Exactly solvable pieces for the SU(3) Heisenberg model on a five-coordinated trigonal net, J = (1, 1/3, 1/2)

SU(3) spins, each with three colours, sit on an infinite five-coordinated trigonal net. Its 3D cell has six sites (A1 to A6), and A5(−1,0,0) is A5 shifted by (−1,0,0) cells. Each cell's 15 bonds form three symmetry classes:
class 1, J₁ = 1: A1–A5(−1,0,0), A2–A4(0,0,−1), A3–A6(−1,1,1) (making dimers)
class 2, J₂ = 1/3: A1–A3, A1–A4, A2–A5, A2–A6, A3–A4, A5–A6 (making triangles)
class 3, J₃ = 1/2: A1–A2, A1–A6(−1,1,0), A2–A3(0,−1,−1), A3–A5(−1,1,0), A4–A5, A4–A6(0,1,1) (making hexagons)
H = Σ J Pᵢⱼ counts each bond once, and Pᵢⱼ swaps two sites' colours. Bound the ground-state energy per site, e.

Decimal bounds are rounded outwards (lower ones down, upper ones up). Gaps and percentages come from the printed numbers.

Let pₖ be the mean of ⟨P⟩ over class k. The classes have 1/2, 1 and 1 bonds per site, so e = (1/2)p₁ + (1/3)p₂ + (1/2)p₃. An operator inequality on a small piece, averaged over its symmetry copies, constrains p₁, p₂ and p₃ in any state. Minimizing e under such constraints gives a lower bound. A piece's sites are numbered as listed. The sum C of all swaps within a set equals Σ (column − row) over the boxes of its Young diagram, which has at most three rows, and subsets' diagrams combine by the Littlewood–Richardson rule. Diagrams are given by row lengths, in the order of the C terms.

Single bonds allow −1 ≤ p₁, p₂, p₃ ≤ 1, so e ≥ −4/3, with the optimum p = (−1, −1, −1).

Stars.
(a) On the four-arm star {A1, A2, A3, A5(−1,0,0), A6(−1,1,0)}, P₁₂+P₁₃+P₁₄+P₁₅ = C(1…5) − C(2…5) has minimum −2, at [2,2,1] [2,2] (C = −2, 0) and [3,1,1] [3,1] (C = 0, 2), and next −1, at [4,1] [4] (C = 5, 6). Its bonds 1–4 (class 1), 1–3 (class 2) and 1–2, 1–5 (class 3) give p₁ + p₂ + 2p₃ ≥ −2, which the last optimum's −4 violates.
(b) On the five-arm star {A1, A2, A3, A4, A5(−1,0,0), A6(−1,1,0)}, P₁₂+P₁₃+P₁₄+P₁₅+P₁₆ = C(1…6) − C(2…6) has minimum −2, at [3,2,1] [3,2] (C = 0, 2) and [4,1,1] [4,1] (C = 3, 5), and next −1, for example at [2³] [2,2,1] (C = −3, −2). Its bonds 1–5 (class 1), 1–3, 1–4 (class 2) and 1–2, 1–6 (class 3) give p₁ + 2p₂ + 2p₃ ≥ −2, which the last optimum's −5 violates.
By p₁ ≥ −1, (a) and (b), e = (1/4)p₁ + (1/6)(p₁ + p₂ + 2p₃) + (1/12)(p₁ + 2p₂ + 2p₃) ≥ −1/4 − 1/3 − 1/6 = −3/4, now at p = (−1, 0, −1/2).

Simplices gain nothing, as p = (−1, 0, −1/2) still satisfies the one inequality kept for these pieces: 3p₂ ≥ −3, from equal weights on the triangle {A1, A3, A4}.

Complete multipartite pieces.
(c) On the square {A1, A5, A2, A4} (opposite corners first), P₁₃+P₁₄+P₂₃+P₂₄ = C(1…4) − C(3,4) − C(1,2) has minimum −2, at [2,1,1] [2] [1,1] (C = −2, 1, −1) and [2,2] [2] [2] (C = 0, 1, 1), up to swapping like groups of sites, and next 0, for example at [2,1,1] [1,1] [1,1] (C = −2, −1, −1). Its bonds 1–4, 2–3 (class 2) and 1–3, 2–4 (class 3) give 2p₂ + 2p₃ ≥ −2, which the last optimum's −1 satisfies.
They gain nothing, as p = (−1, 0, −1/2) still satisfies the one inequality kept for these pieces.

Pieces with weighted inner bonds gain nothing, as p = (−1, 0, −1/2) still satisfies all 7 inequalities kept for these pieces, which aren't listed here.

Trial states give upper bounds.
A group of n sites, antisymmetrized in n colours, has P = −1 inside. Between groups of n and m sites with s colours in common, ⟨P⟩ = s/(nm).
Colour {A1, A5(−1,0,0)} with 1,2, {A2, A4(0,0,−1)} with 2,3 and {A3, A6(−1,1,1)} with 1,3, and repeat in every cell. Then p₁ = −1, p₂ = 1/4 and p₃ = 1/4, so e ≤ −7/24 < −0.2916.
Random colours have e = 4/9, and the trial state gains 53/72 on that.

Each row keeps the pieces above it, except in the last column. Gaps run from the exact fractions above to the −7/24 of the trial state, relative to that gain.
pieces added | inequalities kept for these pieces (the strongest for each left side) | e ≥ | gap | e ≥ from these and single bonds
single bonds | 6 | −1.3334 | 142% | −1.3334
stars | 13 | −0.7500 | 62% | −0.7500
simplices | 1 | −0.7500 | 62% | −1.3334
complete multipartite pieces | 1 | −0.7500 | 62% | −1.0000
pieces with weighted inner bonds | 7 | −0.7500 | 62% | −1.3334
The last column also rests on:
  for complete multipartite pieces, e = (1/2)p₁ + (1/6)p₃ + (1/6)(2p₂ + 2p₃) ≥ −1/2 − 1/6 − 1/3 = −1
Of the inequalities kept in all rows together, 18 aren't printed above, as no bound in the table needs them.

So −0.7500 ≤ e ≤ −0.2916. The trial state leaves slack 0 in p₁ ≥ −1, 7/4 in (a) and 2 in (b). Multiplied by 1/4, 1/6 and 1/12, that is 0%, 64% and 36% of the gap of 11/24. With e ≤ −7/24, single bonds and the lettered inequalities force p₁ ≤ 0.417.

With unweighted pieces alone, the bound depends on the number of colours as follows:
colours | inequalities that decide | e ≥
2 | p₁ + p₂ ≥ −1 (two-arm star); p₁ + 2p₃ ≥ −1 (three-arm star); p₁ + 2p₂ ≥ −1 (three-arm star) | −1/2
3 | p₁ ≥ −1 (bond); p₁ + p₂ + 2p₃ ≥ −2 (four-arm star); p₁ + 2p₂ + 2p₃ ≥ −2 (five-arm star) | −3/4
4 | p₁ ≥ −1 (bond); p₁ + p₂ + 2p₃ ≥ −3 (four-arm star); p₁ + 2p₂ + 2p₃ ≥ −3 (five-arm star) | −1
5 | p₁ ≥ −1 (bond); p₃ ≥ −1 (bond); p₁ + 2p₂ + 2p₃ ≥ −4 (five-arm star) | −7/6
6 or 8 | p₁ ≥ −1 (bond); p₂ ≥ −1 (bond); p₃ ≥ −1 (bond) | −4/3